Delsarte–Yudin bounds for 36 particles on the sphere S⁶ with the flat-topped repulsion exp(−(r/1.2)⁸)

N = 36 classical particles lie on the unit sphere in ℝ⁷, and r is the chord between two. The energy E sums exp(−(r/1.2)⁸) over all 630 pairs, and E₀ is its minimum. Particles may coincide.

Bounds are rounded outwards (lower ones down, upper ones up). Gaps and the slack on the trial come from the printed bounds.

Write exp(−(r/1.2)⁸) as f(t), with t = x·y = 1 − r²/2. The zonal polynomials of S⁶ are P₁ = t, P₂ = (7t² − 1)/6, P₃ = (3t³ − t)/2, P₄ = (33t⁴ − 18t² + 1)/16, P₅ = (143t⁵ − 110t³ + 15t)/48, … By the addition theorem, each structure factor S_k = 1 + (1/18) Σ_pairs P_k(t) is a sum of squares. For h = Σ c_k P_k,
E = 648 c₀ − 18 h(1) + Σ_pairs (f − h) + 18 Σ_(k≥1) c_k S_k,
so E₀ ≥ 648 c₀ − 18 h(1) if h ≤ f and c₁, c₂, … ≥ 0. Numerically f = 0.218 + 0.711 P₁ + 0.762 P₂ − 0.0764 P₃ − 0.840 P₄ − 0.448 P₅ + 0.483 P₆ + … The negative P₃ term rules out h = f.

Linear programs find h, and interval arithmetic proves h ≤ f. The dual optimum (uncertified) gives a particle w partners at each contact point t, and its first negative S_k shows the least degree worth trying next.
degree | t (w) with w ≥ 0.01 | f(t) | lower bound | next S_k ≤ −0.002 (k ≤ 14) | seconds
1 | −0.029 (35) | 0.015 | 9.7 | S₂ = −4.8 | 0.04
2 | −1 (3.1), 0.036 (30.9), 1 (1) | <10⁻¹², 0.04, 1 | 40.28 | S₃ = −1.6 | 0.02
3 | −1 (2.6), 0 (30.9), 1 (1.6) | <10⁻¹², 0.024, 1 | 41.73 | – | 0.04

The best of 300 descents puts the particles on 14 sites, to within r = 0.02: 8 sites holding 3 and 6 sites holding 2. Pairs of sites lie at t = −0.999 (×6), −0.998 (×1), −0.023 (×15), −0.011 (×12), −7×10⁻⁵ (×30), 0.013 (×12), 0.025 (×15). Its S_k start 0.067, 0.028, 0.23, 7.1, 0.16, 4.2. Its verified energy gives 41.73 ≤ E₀ ≤ 43.05. Relative to the upper bound, the gap is 77% at degree 1, 6.4% at 2 and 3.1% at 3.

A short certificate is exactly
h = 0.09217 + 0.4069 P₁ + 0.4078 P₂ + 0.0931 P₃,
with h ≤ f proved on 20 subintervals. It has h(1) = 0.99997 against f(1) = 1, so E₀ ≥ 41.72. Its slack on the trial is 1.33. From unrounded values, the S_k supply 82.3% of that, including S₁ (37.1%), S₂ (15.5%) and S₃ (29.7%). The table shares out the rest, assigning the trial's pairs to the nearest local minimum of f − h.
t | P₁, P₂, P₃ | f | h | pairs | share of slack
−1 | −1, 1, −1 | <10⁻¹² | −0.00003 | 45 | 1.0%
1×10⁻⁵ | 1×10⁻⁵, −0.167, −5×10⁻⁶ | 0.02421 | 0.02421 | 555 | 16.6%
1 | 1, 1, 1 | 1.00000 | 0.99997 | 30 | 0.1%

The same h gives E₀ ≥ 0.046085N² − 0.499985N for every N.
N | lower | trial's sites × occupancy | upper
34 | 36.27 | 6×3 + 8×2 | 37.61
35 | 38.95 | 7×3 + 7×2 | 40.37
36 | 41.72 | 8×3 + 6×2 | 43.05
37 | 44.59 | 9×3 + 5×2 | 45.85
38 | 47.54 | 10×3 + 4×2 | 48.69

Must particles come close? If all pairs have r ≥ r₀, h ≤ f is only needed there, and degree 14 gives E ≥ 42.00 for r₀ = 0.1, E ≥ 42.83 for r₀ = 0.2 and E ≥ 44.31 for r₀ = 0.3. The last exceeds the upper bound, so every ground state has a pair with r < 0.3.